# Anderson's bound from overlapping clusters, with boundary terms: 4 electrons in 5 orbitals of [H···H···SiH₃]⁺ with H1 0.78 Å from H2 and 2.75 Å from Si

The reacting complex [H···H···SiH₃]⁺, with H1 0.78 Å from H2 and 2.75 Å from Si, in a straight line. Bond lengths in Å: Si–H4 1.46. We keep 4 electrons in 5 atom-centred combinations of RHF/6-31G orbitals, and freeze the other 14. They are 1 = s(H1), 2 = s(H2), 3 = sp(Si→H4), 4 = s(H4), 5 = p(Si). Only the Coulomb integrals (pp|qq) and the larger exchange integrals (pq|pq) are kept, and the mean field of the others is included in h. Off-diagonal elements of h that are smaller than 40 millihartree are dropped.

H = Σ h_pq E_pq + ½ Σ (pq|rs) (E_pq E_rs − δ_qr E_ps), where E_pq = a†_p↑ a_q↑ + a†_p↓ a_q↓. It is defined by these rounded integrals, in units of 5 millihartree, with h_pq = h_qp and (pq|rs) = (qp|rs) = (rs|pq). Any others are zero.
h11 = −295, h22 = −260, h33 = −268, h44 = −283, h55 = −253, h12 = −66, h15 = 16, h34 = −58, h35 = 10, h45 = −10
(11|11) = 161, (11|22) = 93, (11|33) = 39, (11|44) = 31, (11|55) = 46, (22|22) = 162, (22|33) = 28, (22|44) = 24, (22|55) = 32, (33|33) = 96, (33|44) = 78, (33|55) = 75, (44|44) = 163, (44|55) = 56, (55|55) = 78
(35|35) = 9

Proved bounds are rounded outwards, and the gaps between them come from the printed numbers. Means, estimates and other approximate numbers below are rounded one at a time, so a list of them can miss its exact total in the last digit, and one that shows as zero may just be small. The bounds and gains that are used to compare choices come from unrounded coefficients, so a proof with rounded ones can differ from them. Choices that are combined are tuned again together, so their gains do not simply add.

The aim is to bound the lowest energy E of 4 electrons from below. If H is a sum of terms H_c on small clusters, and each has the lowest level e_c, then every H_c − e_c is a sum of squares, and E ≥ Σ e_c. Let z1 = E_11 − 1 be the excess of electrons in orbital 1, S1 its spin, T12 = E_12 + E_21 a hop and P12 = (E_12² + E_21²)/2 a pair hop, and so on.

## A trial state

For an upper bound use a Gutzwiller state ψ. Start from the determinant with these molecular orbitals, given as unnormalized combinations of orbitals 1 to 5:
two electrons in each of (5, 5, 0, 0, −1) and (0, 0, 4, 5, 0)
Expand it in occupations of the original orbitals, and multiply each term by g_p for every doubly occupied p, with g = (0.9, 0.7, 1, 0.6, 0.6).
Summing exactly over its determinants gives ⟨z⟩ ≈ (0.07, −0.12, 0.02, −0.02, −0.95) and E ≤ −1012.51.

## Making H short-ranged

Choose a few clusters so that every hop and exchange integral lies in one, preferring those whose couplings are strong and share an orbital: A = {1, 2, 5}, B = {1, 3, 5} and C = {3, 4, 5}. We allow at most four clusters of three orbitals, and stop sooner if an extra one would add little in that respect.
In terms of the z, H has the constant −861.5, the linear terms −5.5 z1 − 2 z2 − 4.5 z3 − 12.5 z4 − 9.5 z5, and the repulsion ½ Σ J_pq z_p z_q, with J_pq = (pp|qq) − ½ (pq|pq) for p ≠ q and J_pp = (pp|pp). An exchange integral also contributes (pq|pq)(P_pq − 2 S_p·S_q). The repulsion reaches beyond the clusters, so split it into a part that fits inside them and a long-ranged part W(z) that is a sum of squares when the charges add up to zero. The more is kept inside, the less is lost with W. Tuned numerically for clusters that share each term equally, and rounded, the part inside is
0.1 z1² + 15 z2² + 3.6 z3² + 38.5 z4² + 21.6 z5² − 53.2 z1 z2 + 3.9 z1 z3 − 13 z1 z5 − 17.4 z2 z5 − 9.3 z3 z4 + 19.3 z3 z5 + 7.2 z4 z5
Exact elimination shows that the rest, W, is nonnegative for charges that add up to zero. So W(z − m) ≥ 0 for m = (0.1, −0.1, 0, 0, −1), which is near ⟨z⟩ and has the same sum as z. Dropping that square leaves W(z) − W(z − m), which has at most a constant and terms that are linear in z. Since Σ z = −1, we can also take a tuned chemical potential μ = −70.9 from every linear term and put it in the constant, which matters because the number of electrons in a cluster is not fixed. Then
H ≥ −807.042 + 7.86 z1 + 20.92 z2 + 15.91 z3 + 10.3 z4 + 27.56 z5 + 0.1 z1² + 15 z2² + 3.6 z3² + 38.5 z4² + 21.6 z5² − 53.2 z1 z2 + 3.9 z1 z3 − 13 z1 z5 − 17.4 z2 z5 − 9.3 z3 z4 + 19.3 z3 z5 + 7.2 z4 z5 − 66 T12 + 16 T15 − 58 T34 + 10 T35 − 18 S3·S5 + 9 P35 − 10 T45

## Equal shares

Divide each term about equally among the clusters that contain it:
HA = 3.9 z1 + 20.92 z2 + 9.2 z5 + 0.1 z1² + 15 z2² + 7.2 z5² − 53.2 z1 z2 − 66 T12 − 6.5 z1 z5 + 8 T15 − 17.4 z2 z5
HB = 3.96 z1 + 8 z3 + 9.2 z5 + 1.8 z3² + 7.2 z5² + 3.9 z1 z3 − 6.5 z1 z5 + 8 T15 + 9.7 z3 z5 + 5 T35 − 9 S3·S5 + 4.5 P35
HC = 7.91 z3 + 10.3 z4 + 9.16 z5 + 1.8 z3² + 38.5 z4² + 7.2 z5² − 9.3 z3 z4 − 58 T34 + 9.6 z3 z5 + 5 T35 − 9 S3·S5 + 4.5 P35 + 7.2 z4 z5 − 10 T45

| cluster | lowest level, rounded down, with its three best numbers of electrons |
| --- | --- |
| A | −88.82 with 0 (singlet); −107.9 with 2 (singlet); −103.88 with 3 (doublet) |
| B | −16.33 with 1 (doublet); −19.15 with 2 (singlet); −15.09 with 3 (doublet) |
| C | −96.31 with 2 (singlet); −96.35 with 3 (doublet); −81.67 with 4 (singlet) |

So E ≥ −807.042 − 107.9 − 19.15 − 96.35 = −1030.442.

## Where the clusters disagree

The bound can be low because we dropped a square, or because the separate ground states of the clusters fail to fit together into one state of all the electrons. To fit, they must at least agree about the orbitals that they share. We compare seven types of operator on those orbitals: charges, squared charges, products of charges, hops, spin couplings, pair hops and hops times charges, by which we mean (z_p + z_q) T_pq. Here are the means in those ground states, for up to three operators of each type, on which they differ most.

| operator | in each cluster | in ψ |
| --- | --- | --- |
| z1 | 0.10 in A, −0.97 in B | 0.07 |
| z3 | 0.83 in B, 0.03 in C | 0.02 |
| z5 | −0.95 in A, −0.86 in B, −0.03 in C | −0.95 |
| z1² | 0.40 in A, 0.97 in B | 0.40 |
| z3² | 0.91 in B, 0.40 in C | 0.38 |
| z5² | 0.95 in A, 0.90 in B, 0.04 in C | 0.95 |
| z1 z5 | −0.12 in A, 0.84 in B | −0.09 |
| T15 | −0.48 in A, −0.13 in B | −0.44 |
| (z1 + z5) T15 | 0.24 in A, 0.06 in B | 0.23 |
| z3 z5 | −0.88 in B, −0.03 in C | −0.02 |
| T35 | −0.62 in B, −0.15 in C | 0.00 |
| S3·S5 | −0.06 in B, 0.03 in C | 0.00 |
| P35 | −0.26 in B, −0.02 in C | 0.00 |
| (z3 + z5) T35 | −0.03 in B, 0.15 in C | 0.00 |

Adding x times an operator to one cluster and taking it from another leaves the sum unchanged. To first order it raises the bound by x times the difference of the means, so it should be added where its mean is larger. But that holds only until another level of a cluster becomes its lowest, which can be almost at once, as tuning μ tends to leave two levels nearly tied. So the means are only a guide. Even operators that aren't in H can be moved.

Here is the bound when some types of operator may be moved in the best way, with μ and the split of the repulsion tuned again each time (computed, not proved). With exactly equal shares it is about −1030.23, and all the types together would give about −1014.06. To find which of them matter, add them one at a time, best first. Stop at four, or once all the rest would gain less than 1 millihartree or 8% of the remaining gap to the upper bound. Besides rounding, two things can make a proof fall short of these bounds: its tuning favours small coefficients, and leaves W a safety margin.

Alone: charges, −1019.68; squared charges, −1024.27; products of charges, −1029.65; hops, −1024.72; spin couplings, −1026.45; pair hops, −1029.14; hops times charges, −1028.79. Take the charges.

Adding next: squared charges, −1016.67; products of charges, −1018.97; hops, −1016.30; spin couplings, −1019.07; pair hops, −1019.63; hops times charges, −1017.04. Take the hops.

Adding next: squared charges, −1014.15; products of charges, −1015.37; spin couplings, −1016.15; pair hops, −1016.26; hops times charges, −1016.22. Take the squared charges.

## A second bound

Tuned again for that choice, and rounded, the part inside is
74.6 z1² + 82.3 z2² + 7 z3² + 44.4 z4² − 1.5 z5² + 88.5 z1 z2 + 4 z1 z3 − 0.2 z1 z5 − 7 z2 z5 − 1.9 z3 z5 − 12.4 z4 z5
Exact elimination shows that the new W is also nonnegative for charges that add up to zero. With the same m, and μ = −108,
H ≥ −793.281 + 57.03 z1 + 67.71 z2 + 31.8 z3 + 27.8 z4 + 18.22 z5 + 74.6 z1² + 82.3 z2² + 7 z3² + 44.4 z4² − 1.5 z5² + 88.5 z1 z2 + 4 z1 z3 − 0.2 z1 z5 − 7 z2 z5 − 1.9 z3 z5 − 12.4 z4 z5 − 66 T12 + 16 T15 − 58 T34 + 10 T35 − 18 S3·S5 + 9 P35 − 10 T45

Letting the charges, hops and squared charges move, and rounding, gives
HA = 58.1 z1 + 67.71 z2 − 1.3 z5 + 72.5 z1² + 82.3 z2² − 3 z5² + 88.5 z1 z2 − 66 T12 − 0.1 z1 z5 + 12.2 T15 − 7 z2 z5
HB = −1.07 z1 − 2.4 z3 + 17.2 z5 + 2.1 z1² + 2.1 z3² + 1.2 z5² + 4 z1 z3 − 0.1 z1 z5 + 3.8 T15 − 0.9 z3 z5 + 0.3 T35 − 9 S3·S5 + 4.5 P35
HC = 34.2 z3 + 27.8 z4 + 2.32 z5 + 4.9 z3² + 44.4 z4² + 0.3 z5² − 58 T34 − z3 z5 + 9.7 T35 − 9 S3·S5 + 4.5 P35 − 12.4 z4 z5 − 10 T45

| cluster | lowest level, rounded down, with its three best numbers of electrons |
| --- | --- |
| A | −108.12 with 2 (singlet); −105.08 with 3 (doublet); −108.08 with 4 (singlet) |
| B | −16.86 with 2 (singlet); −16.86 with 3 (doublet); −13.28 with 4 (singlet) |
| C | −96.13 with 2 (singlet); −96.17 with 3 (doublet); −96.18 with 4 (singlet) |

So E ≥ −793.281 − 108.12 − 16.86 − 96.18 = −1014.441.

The lower bound is at most 1.94 below the upper bound. Evaluating each nonnegative part in ψ shows where that slack lies.

| part | slack |
| --- | --- |
| the dropped square W(z − m) | 0.08 |
| cluster A, above its lowest level | 0.03 |
| cluster B, above its lowest level | 1.45 |
| cluster C, above its lowest level | 0.37 |
| rounding of the total and of the rows above | 0.01 |

## Result

So, rounding outwards, −1014.45 ≤ E ≤ −1012.51 is proved for this Hamiltonian. The window is 1.94 wide (about 9.7 millihartree). Diagonalizing in floating point gives E ≈ −1012.84, which isn't part of the proof.

# The same method for 4 electrons in 5 orbitals of [H···H···SiH₃]⁺ with H1 1.01 Å from H2 and 1.69 Å from Si

The reacting complex [H···H···SiH₃]⁺, with H1 1.01 Å from H2 and 1.69 Å from Si, in a straight line. Bond lengths in Å: Si–H4 1.46. We keep 4 electrons in 5 atom-centred combinations of RHF/6-31G orbitals, and freeze the other 14. They are 1 = s(H1), 2 = s(H2), 3 = p(Si), 4 = sp(Si→H4), 5 = s(H4). Only the Coulomb integrals (pp|qq) and the larger exchange integrals (pq|pq) are kept, and the mean field of the others is included in h. Off-diagonal elements of h that are smaller than 40 millihartree are dropped.

H = Σ h_pq E_pq + ½ Σ (pq|rs) (E_pq E_rs − δ_qr E_ps), where E_pq = a†_p↑ a_q↑ + a†_p↓ a_q↓. It is defined by these rounded integrals, in units of 5 millihartree, with h_pq = h_qp and (pq|rs) = (qp|rs) = (rs|pq). Any others are zero.
h11 = −341, h22 = −279, h33 = −282, h44 = −294, h55 = −302, h12 = −51, h13 = 49, h14 = −10, h34 = 9, h45 = −58
(11|11) = 168, (11|22) = 87, (11|33) = 68, (11|44) = 55, (11|55) = 41, (22|22) = 154, (22|33) = 41, (22|44) = 36, (22|55) = 30, (33|33) = 82, (33|44) = 78, (33|55) = 58, (44|44) = 95, (44|55) = 78, (55|55) = 163
(34|34) = 10

The aim is to bound the lowest energy E of 4 electrons from below.

## A trial state

For an upper bound use a Gutzwiller state ψ. Start from the determinant with these molecular orbitals, given as unnormalized combinations of orbitals 1 to 5:
two electrons in each of (20, 17, −10, 1, −1) and (0, −1, −1, 16, 20)
Expand it in occupations of the original orbitals, and multiply each term by g_p for every doubly occupied p, with g = (0.9, 0.6, 0.75, 1, 0.65).
Summing exactly over its determinants gives ⟨z⟩ ≈ (0.07, −0.35, −0.72, −0.01, 0.00) and E ≤ −1088.30.

## Making H short-ranged

Choose a few clusters so that every hop and exchange integral lies in one, preferring those whose couplings are strong and share an orbital: A = {1, 2, 3}, B = {1, 3, 4}, C = {1, 4, 5} and D = {3, 4, 5}. We allow at most four clusters of three orbitals, and stop sooner if an extra one would add little in that respect.
In terms of the z, H has the constant −931, the linear terms −6 z1 − 8 z2 − z3 − 4.5 z4 − 13.5 z5, and the repulsion ½ Σ J_pq z_p z_q, with J_pq = (pp|qq) − ½ (pq|pq) for p ≠ q and J_pp = (pp|pp). An exchange integral also contributes (pq|pq)(P_pq − 2 S_p·S_q). The repulsion reaches beyond the clusters, so split it into a part that fits inside them and a long-ranged part W(z) that is a sum of squares when the charges add up to zero. Tuned numerically for clusters that share each term equally, and rounded, the part inside is
25.3 z1² + 82.5 z2² + 19.5 z3² + 5.9 z4² + 45.9 z5² + 33.9 z1 z2 − 12.1 z1 z3 − 45.2 z1 z4 − 53.2 z1 z5 + 25.1 z2 z3 + 10 z3 z4 + z3 z5 + z4 z5
Exact elimination shows that the rest, W, is nonnegative for charges that add up to zero. So W(z − m) ≥ 0 for m = (0.1, −0.4, −0.7, 0, 0), which is near ⟨z⟩ and has the same sum as z. Dropping that square leaves W(z) − W(z − m), which has at most a constant and terms that are linear in z. Since Σ z = −1, we can also take a tuned chemical potential μ = −63.3 from every linear term and put it in the constant, which matters because the number of electrons in a cluster is not fixed. Then
H ≥ −874.663 − 8.27 z1 + 53.88 z2 + 33.85 z3 + 10.32 z4 + 7.32 z5 + 25.3 z1² + 82.5 z2² + 19.5 z3² + 5.9 z4² + 45.9 z5² + 33.9 z1 z2 − 12.1 z1 z3 − 45.2 z1 z4 − 53.2 z1 z5 + 25.1 z2 z3 + 10 z3 z4 + z3 z5 + z4 z5 − 51 T12 + 49 T13 − 10 T14 + 9 T34 − 20 S3·S4 + 10 P34 − 58 T45

## Equal shares

Divide each term about equally among the clusters that contain it:
HA = −2.8 z1 + 53.88 z2 + 11.3 z3 + 8.4 z1² + 82.5 z2² + 6.5 z3² + 33.9 z1 z2 − 51 T12 − 6 z1 z3 + 24.5 T13 + 25.1 z2 z3
HB = −2.8 z1 + 11.3 z3 + 3.4 z4 + 8.4 z1² + 6.5 z3² + 2 z4² − 6.1 z1 z3 + 24.5 T13 − 22.6 z1 z4 − 5 T14 + 5 z3 z4 + 4.5 T34 − 10 S3·S4 + 5 P34
HC = −2.67 z1 + 3.4 z4 + 3.7 z5 + 8.5 z1² + 2 z4² + 22.9 z5² − 22.6 z1 z4 − 5 T14 − 53.2 z1 z5 + 0.5 z4 z5 − 29 T45
HD = 11.25 z3 + 3.52 z4 + 3.62 z5 + 6.5 z3² + 1.9 z4² + 23 z5² + 5 z3 z4 + 4.5 T34 − 10 S3·S4 + 5 P34 + z3 z5 + 0.5 z4 z5 − 29 T45

| cluster | lowest level, rounded down, with its three best numbers of electrons |
| --- | --- |
| A | −95.53 with 2 (singlet); −95.53 with 3 (doublet); −85.09 with 4 (singlet) |
| B | −45.46 with 2 (singlet); −42.67 with 3 (doublet); −45.57 with 4 (singlet) |
| C | −47.49 with 1 (doublet); −47.44 with 3 (doublet); −47.28 with 4 (singlet) |
| D | −52.6 with 2 (singlet); −47.8 with 3 (doublet); −30.61 with 4 (singlet) |

So E ≥ −874.663 − 95.53 − 45.57 − 47.49 − 52.6 = −1115.853.

## Where the clusters disagree

The bound can be low because we dropped a square, or because the separate ground states of the clusters fail to fit together into one state of all the electrons. Here are the means in those ground states, for up to three operators of each type, on which they differ most.

| operator | in each cluster | in ψ |
| --- | --- | --- |
| z1 | 0.26 in A, 0.52 in B, −1.00 in C | 0.07 |
| z3 | 0.04 in A, −0.51 in B, −0.98 in D | −0.72 |
| z4 | 0.99 in B, −0.41 in C, 0.04 in D | −0.01 |
| z1² | 0.46 in A, 0.59 in B, 1.00 in C | 0.42 |
| z3² | 0.13 in A, 0.59 in B, 0.98 in D | 0.74 |
| z4² | 1.00 in B, 0.41 in C, 0.40 in D | 0.40 |
| z1 z3 | −0.08 in A, −0.59 in B | −0.19 |
| T13 | −0.77 in A, −1.68 in B | −1.08 |
| S1·S3 | −0.08 in A, −0.30 in B | −0.11 |
| P13 | 0.08 in A, 0.28 in B | 0.10 |
| (z1 + z3) T13 | −0.20 in A, 0.00 in B | 0.43 |
| T14 | −0.07 in B, 0.09 in C | 0.11 |
| z3 z4 | −0.52 in B, −0.05 in D | 0.00 |
| P34 | −0.07 in B, −0.02 in D | 0.00 |
| (z3 + z4) T34 | −0.06 in B, 0.17 in D | 0.08 |
| z4 z5 | 0.00 in C, −0.39 in D | −0.39 |
| T45 | 0.98 in C, 1.94 in D | 1.94 |
| S4·S5 | 0.00 in C, −0.44 in D | −0.45 |
| P45 | 0.00 in C, 0.39 in D | 0.39 |
| (z4 + z5) T45 | −0.98 in C, −0.02 in D | 0.00 |

Here is the bound when some types of operator may be moved in the best way, with μ and the split of the repulsion tuned again each time (computed, not proved). With exactly equal shares it is about −1115.59, and all the types together would give about −1091.45.

Alone: charges, −1099.59; squared charges, −1106.17; products of charges, −1110.76; hops, −1100.90; spin couplings, −1104.08; pair hops, −1110.58; hops times charges, −1110.42. Take the charges.

Adding next: squared charges, −1097.82; products of charges, −1099.50; hops, −1096.48; spin couplings, −1096.91; pair hops, −1098.64; hops times charges, −1099.25. Take the hops.

Adding next: squared charges, −1092.40; products of charges, −1094.95; spin couplings, −1095.43; pair hops, −1096.29; hops times charges, −1095.89. Take the squared charges.

Adding next: products of charges, −1091.87; spin couplings, −1092.28; pair hops, −1092.19; hops times charges, −1092.24. Take the products of charges.

## A second bound

Tuned again for that choice, and rounded, the part inside is
27.3 z1² + 67.4 z2² + 0.5 z3² + 21 z4² + 61 z5² + 20.7 z1 z2 − 29.2 z1 z3 − 28.1 z1 z4 − 36.1 z1 z5 − 9.1 z2 z3 + 6.1 z3 z4 − 2.9 z3 z5 + 31.1 z4 z5
Exact elimination shows that the new W is also nonnegative for charges that add up to zero. With the same m, and μ = −79.5,
H ≥ −878.02 − 9.72 z1 + 35.38 z2 + 11.48 z3 + 22.08 z4 + 19.08 z5 + 27.3 z1² + 67.4 z2² + 0.5 z3² + 21 z4² + 61 z5² + 20.7 z1 z2 − 29.2 z1 z3 − 28.1 z1 z4 − 36.1 z1 z5 − 9.1 z2 z3 + 6.1 z3 z4 − 2.9 z3 z5 + 31.1 z4 z5 − 51 T12 + 49 T13 − 10 T14 + 9 T34 − 20 S3·S4 + 10 P34 − 58 T45

Letting the charges, hops, squared charges and products of charges move, and rounding, gives
HA = −9.7 z1 + 35.38 z2 − 2.9 z3 + 24.8 z1² + 67.4 z2² − 3.5 z3² + 20.7 z1 z2 − 51 T12 − 27.6 z1 z3 + 43 T13 − 9.1 z2 z3
HB = 1.4 z1 + 13.7 z3 + 0.6 z1² + 3.3 z3² + 0.2 z4² − 1.6 z1 z3 + 6 T13 − 0.6 z1 z4 + 0.3 T14 − 0.3 z3 z4 + 2.4 T34 − 10 S3·S4 + 5 P34
HC = −1.42 z1 + 16.4 z4 + 19.2 z5 + 1.9 z1² + 9.7 z4² + 37.9 z5² − 27.5 z1 z4 − 10.3 T14 − 36.1 z1 z5 + 15.7 z4 z5 − 36.6 T45
HD = 0.68 z3 + 5.68 z4 − 0.12 z5 + 0.7 z3² + 11.1 z4² + 23.1 z5² + 6.4 z3 z4 + 6.6 T34 − 10 S3·S4 + 5 P34 − 2.9 z3 z5 + 15.4 z4 z5 − 21.4 T45

| cluster | lowest level, rounded down, with its three best numbers of electrons |
| --- | --- |
| A | −103.2 with 2 (singlet); −103.2 with 3 (doublet); −103.21 with 4 (singlet) |
| B | −14.18 with 2 (triplet); −14.18 with 3 (doublet); −14.2 with 4 (singlet) |
| C | −60.51 with 1 (doublet); −60.5 with 2 (singlet); −60.54 with 3 (doublet) |
| D | −36.06 with 2 (singlet); −36.11 with 3 (doublet); −36.16 with 4 (singlet) |

So E ≥ −878.02 − 103.21 − 14.2 − 60.54 − 36.16 = −1092.13.

The lower bound is at most 3.83 below the upper bound.

| part | slack |
| --- | --- |
| the dropped square W(z − m) | 0.04 |
| cluster A, above its lowest level | 0.44 |
| cluster B, above its lowest level | 0.70 |
| cluster C, above its lowest level | 1.69 |
| cluster D, above its lowest level | 0.96 |

## Result

So −1092.13 ≤ E ≤ −1088.30 is proved for this Hamiltonian. The window is 3.83 wide (about 19 millihartree). Diagonalizing in floating point gives E ≈ −1088.71, which isn't part of the proof.

# The same method for 4 electrons in 5 orbitals of [H···H···SiH₃]⁺ with H1 2.07 Å from H2 and 1.47 Å from Si

The reacting complex [H···H···SiH₃]⁺, with H1 2.07 Å from H2 and 1.47 Å from Si, in a straight line. Bond lengths in Å: Si–H4 1.46. We keep 4 electrons in 5 atom-centred combinations of RHF/6-31G orbitals, and freeze the other 14. They are 1 = s(H1), 2 = sp(Si→H1), 3 = sp(Si→H4), 4 = s(H4), 5 = s(H2). Only the Coulomb integrals (pp|qq) and the larger exchange integrals (pq|pq) are kept, and the mean field of the others is included in h. Off-diagonal elements of h that are smaller than 40 millihartree are dropped.

H = Σ h_pq E_pq + ½ Σ (pq|rs) (E_pq E_rs − δ_qr E_ps), where E_pq = a†_p↑ a_q↑ + a†_p↓ a_q↓. It is defined by these rounded integrals, in units of 5 millihartree, with h_pq = h_qp and (pq|rs) = (qp|rs) = (rs|pq). Any others are zero.
h11 = −323, h22 = −281, h33 = −291, h44 = −302, h55 = −235, h12 = −58, h13 = −10, h15 = −13, h23 = −9, h34 = −58
(11|11) = 156, (11|22) = 73, (11|33) = 57, (11|44) = 42, (11|55) = 52, (22|22) = 85, (22|33) = 78, (22|44) = 57, (22|55) = 32, (33|33) = 93, (33|44) = 77, (33|55) = 29, (44|44) = 163, (44|55) = 25, (55|55) = 136
(23|23) = 10

The aim is to bound the lowest energy E of 4 electrons from below.

## A trial state

For an upper bound use a Gutzwiller state ψ. Start from the determinant with these molecular orbitals, given as unnormalized combinations of orbitals 1 to 5:
two electrons in each of (20, 13, 1, −1, 12) and (1, 1, 16, 20, −3)
Expand it in occupations of the original orbitals, and multiply each term by g_p for every doubly occupied p, with g = (0.75, 0.9, 1, 0.65, 0.25).
Summing exactly over its determinants gives ⟨z⟩ ≈ (0.04, −0.44, −0.02, 0.00, −0.58) and E ≤ −1022.31.

## Making H short-ranged

Choose a few clusters so that every hop and exchange integral lies in one, preferring those whose couplings are strong and share an orbital: A = {1, 2, 3}, B = {1, 2, 5}, C = {1, 3, 4} and D = {2, 3, 4}. We allow at most four clusters of three orbitals, and stop sooner if an extra one would add little in that respect.
In terms of the z, H has the constant −915, the linear terms −21 z1 − 3.5 z2 − 8.5 z3 − 19.5 z4 − 29 z5, and the repulsion ½ Σ J_pq z_p z_q, with J_pq = (pp|qq) − ½ (pq|pq) for p ≠ q and J_pp = (pp|pp). An exchange integral also contributes (pq|pq)(P_pq − 2 S_p·S_q). The repulsion reaches beyond the clusters, so split it into a part that fits inside them and a long-ranged part W(z) that is a sum of squares when the charges add up to zero. Tuned numerically for clusters that share each term equally, and rounded, the part inside is
8.1 z1² − 14.8 z2² + 19.2 z3² + 56.5 z4² + 66.1 z5² − 53.8 z1 z2 − 27.6 z1 z3 − 31.9 z1 z4 − 9.5 z1 z5 − 2.6 z2 z3 − 9 z2 z4 − 20.1 z2 z5 + 25.9 z3 z4
Exact elimination shows that the rest, W, is nonnegative for charges that add up to zero. So W(z − m) ≥ 0 for m = (0, −0.4, 0, 0, −0.6), which is near ⟨z⟩ and has the same sum as z. Dropping that square leaves W(z) − W(z − m), which has at most a constant and terms that are linear in z. Since Σ z = −1, we can also take a tuned chemical potential μ = −103.4 from every linear term and put it in the constant, which matters because the number of electrons in a cluster is not fixed. Then
H ≥ −833.956 − 5.22 z1 + 22.8 z2 + 47.26 z3 + 42.5 z4 + 51.28 z5 + 8.1 z1² − 14.8 z2² + 19.2 z3² + 56.5 z4² + 66.1 z5² − 53.8 z1 z2 − 27.6 z1 z3 − 31.9 z1 z4 − 9.5 z1 z5 − 2.6 z2 z3 − 9 z2 z4 − 20.1 z2 z5 + 25.9 z3 z4 − 58 T12 − 10 T13 − 13 T15 − 9 T23 − 20 S2·S3 + 10 P23 − 58 T34

## Equal shares

Divide each term about equally among the clusters that contain it:
HA = −1.7 z1 + 7.6 z2 + 15.8 z3 + 2.7 z1² − 4.9 z2² + 6.4 z3² − 26.9 z1 z2 − 29 T12 − 13.8 z1 z3 − 5 T13 − 1.3 z2 z3 − 4.5 T23 − 10 S2·S3 + 5 P23
HB = −1.7 z1 + 7.6 z2 + 51.28 z5 + 2.7 z1² − 4.9 z2² + 66.1 z5² − 26.9 z1 z2 − 29 T12 − 9.5 z1 z5 − 13 T15 − 20.1 z2 z5
HC = −1.82 z1 + 15.8 z3 + 21.3 z4 + 2.7 z1² + 6.4 z3² + 28.3 z4² − 13.8 z1 z3 − 5 T13 − 31.9 z1 z4 + 12.9 z3 z4 − 29 T34
HD = 7.6 z2 + 15.66 z3 + 21.2 z4 − 5 z2² + 6.4 z3² + 28.2 z4² − 1.3 z2 z3 − 4.5 T23 − 10 S2·S3 + 5 P23 − 9 z2 z4 + 13 z3 z4 − 29 T34

| cluster | lowest level, rounded down, with its three best numbers of electrons |
| --- | --- |
| A | −59.5 with 0 (singlet); −52.65 with 1 (doublet); −59.53 with 2 (singlet) |
| B | −49.78 with 0 (singlet); −49.7 with 2 (singlet); −49.72 with 3 (doublet) |
| C | −48.77 with 1 (doublet); −48.8 with 3 (doublet); −48.7 with 4 (singlet) |
| D | −48.35 with 1 (doublet); −62.56 with 2 (singlet); −49.1 with 3 (doublet) |

So E ≥ −833.956 − 59.53 − 49.78 − 48.8 − 62.56 = −1054.626.

## Where the clusters disagree

The bound can be low because we dropped a square, or because the separate ground states of the clusters fail to fit together into one state of all the electrons. Here are the means in those ground states, for up to three operators of each type, on which they differ most.

| operator | in each cluster | in ψ |
| --- | --- | --- |
| z1 | −0.06 in A, −1.00 in B, 0.01 in C | 0.04 |
| z2 | −0.04 in A, −1.00 in B, −0.98 in D | −0.44 |
| z3 | −0.90 in A, 0.06 in C, 0.15 in D | −0.02 |
| z1² | 0.40 in A, 1.00 in B, 0.01 in C | 0.40 |
| z2² | 0.42 in A, 1.00 in B, 0.98 in D | 0.55 |
| z3² | 0.90 in A, 0.41 in C, 0.43 in D | 0.40 |
| z1 z2 | −0.36 in A, 1.00 in B | −0.27 |
| T12 | 1.86 in A, 0.00 in B | 1.51 |
| S1·S2 | −0.40 in A, 0.00 in B | −0.25 |
| P12 | 0.36 in A, 0.00 in B | 0.22 |
| (z1 + z2) T12 | −0.10 in A, 0.00 in B | −0.35 |
| z1 z3 | 0.02 in A, −0.01 in C | −0.01 |
| T13 | 0.59 in A, 0.20 in C | 0.21 |
| S1·S3 | −0.05 in A, −0.01 in C | 0.00 |
| (z1 + z3) T13 | −0.29 in A, 0.03 in C | 0.01 |
| z2 z3 | −0.02 in A, −0.16 in D | 0.00 |
| T23 | 0.62 in A, 0.28 in D | 0.20 |
| P23 | 0.01 in A, −0.03 in D | 0.00 |
| (z2 + z3) T23 | −0.37 in A, −0.16 in D | −0.06 |

Here is the bound when some types of operator may be moved in the best way, with μ and the split of the repulsion tuned again each time (computed, not proved). With exactly equal shares it is about −1054.35, and all the types together would give about −1026.58.

Alone: charges, −1032.61; squared charges, −1042.18; products of charges, −1053.10; hops, −1053.78; spin couplings, −1053.84; pair hops, −1054.18; hops times charges, −1053.54. Take the charges.

Adding next: squared charges, −1030.36; products of charges, −1032.27; hops, −1030.50; spin couplings, −1031.49; pair hops, −1032.20; hops times charges, −1032.13. Take the squared charges.

Adding next: products of charges, −1030.25; hops, −1027.93; spin couplings, −1029.07; pair hops, −1029.85; hops times charges, −1030.08. Take the hops.

Adding next: products of charges, −1027.12; spin couplings, −1027.78; pair hops, −1027.62; hops times charges, −1027.76. Take the products of charges.

## A second bound

Tuned again for that choice, and rounded, the part inside is
27 z1² − 6.5 z2² + 18.5 z3² + 57.5 z4² + 66.9 z5² − 26.9 z1 z2 − 21.9 z1 z3 − 32.9 z1 z4 − 3.9 z2 z3 − 15.9 z2 z4 − 18 z2 z5 + 25.1 z3 z4
Exact elimination shows that the new W is also nonnegative for charges that add up to zero. With the same m, and μ = −106.7,
H ≥ −828.536 + 14.54 z1 + 34 z2 + 50.04 z3 + 43.04 z4 + 56.38 z5 + 27 z1² − 6.5 z2² + 18.5 z3² + 57.5 z4² + 66.9 z5² − 26.9 z1 z2 − 21.9 z1 z3 − 32.9 z1 z4 − 3.9 z2 z3 − 15.9 z2 z4 − 18 z2 z5 + 25.1 z3 z4 − 58 T12 − 10 T13 − 13 T15 − 9 T23 − 20 S2·S3 + 10 P23 − 58 T34

Letting the charges, squared charges, hops and products of charges move, and rounding, gives
HA = 11 z1 + 25.3 z2 + 0.4 z3 + 4 z1² + 5.4 z2² + 0.2 z3² − 2.6 z1 z2 − 18.3 T12 − 2.6 z1 z3 + 1.2 T13 + 0.4 z2 z3 − 4 T23 − 10 S2·S3 + 5 P23
HB = 6.6 z1 + 8.6 z2 + 56.38 z5 + 19.4 z1² − 13.6 z2² + 66.9 z5² − 24.3 z1 z2 − 39.7 T12 − 13 T15 − 18 z2 z5
HC = −3.06 z1 + 32.1 z3 + 31.4 z4 + 3.6 z1² + 13.3 z3² + 45 z4² − 19.3 z1 z3 − 11.2 T13 − 32.9 z1 z4 + 28.2 z3 z4 − 35.1 T34
HD = 0.1 z2 + 17.54 z3 + 11.64 z4 + 1.7 z2² + 5 z3² + 12.5 z4² − 4.3 z2 z3 − 5 T23 − 10 S2·S3 + 5 P23 − 15.9 z2 z4 − 3.1 z3 z4 − 22.9 T34

| cluster | lowest level, rounded down, with its three best numbers of electrons |
| --- | --- |
| A | −34.22 with 1 (doublet); −34.21 with 2 (singlet); −34.18 with 4 (singlet) |
| B | −56.72 with 1 (doublet); −67.83 with 2 (singlet); −67.84 with 3 (doublet) |
| C | −58.96 with 1 (doublet); −58.96 with 2 (singlet); −58.97 with 3 (doublet) |
| D | −37.79 with 1 (doublet); −37.81 with 2 (singlet); −37.84 with 3 (doublet) |

So E ≥ −828.536 − 34.22 − 67.84 − 58.97 − 37.84 = −1027.406.

The lower bound is at most 5.10 below the upper bound.

| part | slack |
| --- | --- |
| the dropped square W(z − m) | 0.09 |
| cluster A, above its lowest level | 0.90 |
| cluster B, above its lowest level | 0.26 |
| cluster C, above its lowest level | 2.31 |
| cluster D, above its lowest level | 1.52 |
| rounding of the total and of the rows above | 0.02 |

## Result

So, rounding outwards, −1027.41 ≤ E ≤ −1022.31 is proved for this Hamiltonian. The window is 5.10 wide (about 26 millihartree). Diagonalizing in floating point gives E ≈ −1022.72, which isn't part of the proof.